Ground state of a quantum graph with two independent loops and five Dirichlet ends

The wires are AB, BC, BI, CD, DE, DF, EN, FG, FH, GI, GJ, JK, JL, JM, KN, CO, EO, IO, KO, NO of length 1. On each, the Hamiltonian is −d²/dx². At an end marked O, ψ = 0. At the vertices A to N, ψ is continuous and its outgoing slopes add up to zero. Bound the lowest level λ₁.

Bounds are rounded outwards (lower ones down, upper ones up), and the tabulated energies are rounded up. Gaps come from the printed bounds.

The total length is 20, and cutting AB, FH, JL or JM would isolate a part from O, so rearrangement onto an interval with one free end gives λ₁ ≥ π²/1600 ≥ 0.00616.

The torsion function w solves −w″ = 1. Its vertex values, named after the vertices, obey Σ(own − neighbour's)/ℓ = Σℓ/2, summed over a vertex's wires, of lengths ℓ:

2A − 2B = 1
−2A + 6B − 2C − 2I = 3
−2B + 6C − 2D = 3
−2C + 6D − 2E − 2F = 3
−2D + 6E − 2N = 3
−2D + 6F − 2G − 2H = 3
−2F + 6G − 2I − 2J = 3
−2F + 2H = 1
−2B − 2G + 6I = 3
−G + 4J − K − L − M = 2
−2J + 6K − 2N = 3
−2J + 2L = 1
−2J + 2M = 1
−2E − 2K + 6N = 3

So (A, B, C, D, E, F, G, H, I, J, K, L, M, N) = (134, 122, 93, 121, 74, 160, 151, 172, 103, 154, 85, 166, 166, 65)/24.

wire | ℓ | w, with x from the first end | maximum | ∫w | ∫w²
AB | 1 | 67/12 − x²/2 | 67/12 at A | 65/12 | 29.36
BC | 1 | 61/12 − 17x/24 − x²/2 | 61/12 at B | 73/16 | 20.94
BI | 1 | 61/12 − 7x/24 − x²/2 | 61/12 at B | 229/48 | 22.81
CD | 1 | 31/8 + 5x/3 − x²/2 | 121/24 at D | 109/24 | 20.74
DE | 1 | 121/24 − 35x/24 − x²/2 | 121/24 at D | 199/48 | 17.51
DF | 1 | 121/24 + 17x/8 − x²/2 | 20/3 at F | 95/16 | 35.48
EN | 1 | 37/12 + x/8 − x²/2 | 3.091 at x = 1/8 | 143/48 | 8.89
FG | 1 | 20/3 + x/8 − x²/2 | 6.674 at x = 1/8 | 105/16 | 43.08
FH | 1 | 20/3 + x − x²/2 | 43/6 at H | 7 | 49.02
GI | 1 | 151/24 − 3x/2 − x²/2 | 151/24 at G | 43/8 | 29.23
GJ | 1 | 151/24 + 5x/8 − x²/2 | 6.487 at x = 5/8 | 103/16 | 41.44
JK | 1 | 77/12 − 19x/8 − x²/2 | 77/12 at J | 81/16 | 26.32
JL | 1 | 77/12 + x − x²/2 | 83/12 at L | 27/4 | 45.58
JM | 1 | 77/12 + x − x²/2 | 83/12 at M | 27/4 | 45.58
KN | 1 | 85/24 − x/3 − x²/2 | 85/24 at K | 77/24 | 10.35
CO | 1 | 31/8 − 27x/8 − x²/2 | 31/8 at C | 97/48 | 5.34
EO | 1 | 37/12 − 31x/12 − x²/2 | 37/12 at E | 13/8 | 3.43
IO | 1 | 103/24 − 91x/24 − x²/2 | 103/24 at I | 107/48 | 6.51
KO | 1 | 85/24 − 73x/24 − x²/2 | 85/24 at K | 89/48 | 4.48
NO | 1 | 65/24 − 53x/24 − x²/2 | 65/24 at N | 23/16 | 2.68

For a positive function, the least value of −w″/w is a lower bound (Barta), so λ₁ ≥ 1/max w ≥ 0.1395. As a trial state, w gives λ₁ ≤ ∫w/∫w² ≈ 88.67/468.8, at most 0.1892.

Grounding one more vertex (ψ = 0 there) gives a lowest level of at most λ₂. The new torsion function peaks at 6.397 for A, 59/10 for B, 109/18 for C, 5.467 for D, 6.160 for E, 203/44 for F, 3.444 for G, 5.667 for H, 5.241 for I, 4.752 for J, 6.106 for K, 65/11 for L, 65/11 for M and 6.473 for N. With G grounded it has A = 1195/347, B = 2043/694, C = 835/347, D = 963/347, E = 705/347, F = 1657/694, H = 1002/347, I = 514/347, J = 855/347, K = 669/347, L = 2057/694, M = 2057/694, N = 1263/694 and peaks at A, so Barta gives λ₂ ≥ 0.290.

The energy of w is 88.67/468.8 ≈ 0.18914, and its variance is 20/468.8 − 0.18914² ≈ 0.00689. Temple's bound is 0.18914 − 0.00689/(0.29 − 0.18914), so λ₁ ≥ 0.1208, no better than Barta's 0.1395. Each further step solves −v″ = w and replaces w by v. The table gives its energy and variance, and Temple's bound both with λ₂ ≥ 0.29 and with λ₂ ≥ 0.456, which an exact count of levels proves.

step | upper | variance | lower, with 0.29 | with 0.456 | smaller gap/upper | time so far
1 | 0.1892 | 0.00689 | 0.1208 | 0.1633 | 14% | <1 ms
2 | 0.184816 | 0.000128 | 0.18359 | 0.18434 | 0.26% | 3 ms
3 | 0.184609 | 8.3×10⁻⁶ | 0.184530 | 0.184578 | 0.017% | 5 ms
4 | 0.1845892 | 9.5×10⁻⁷ | 0.1845801 | 0.1845856 | 0.0020% | 8 ms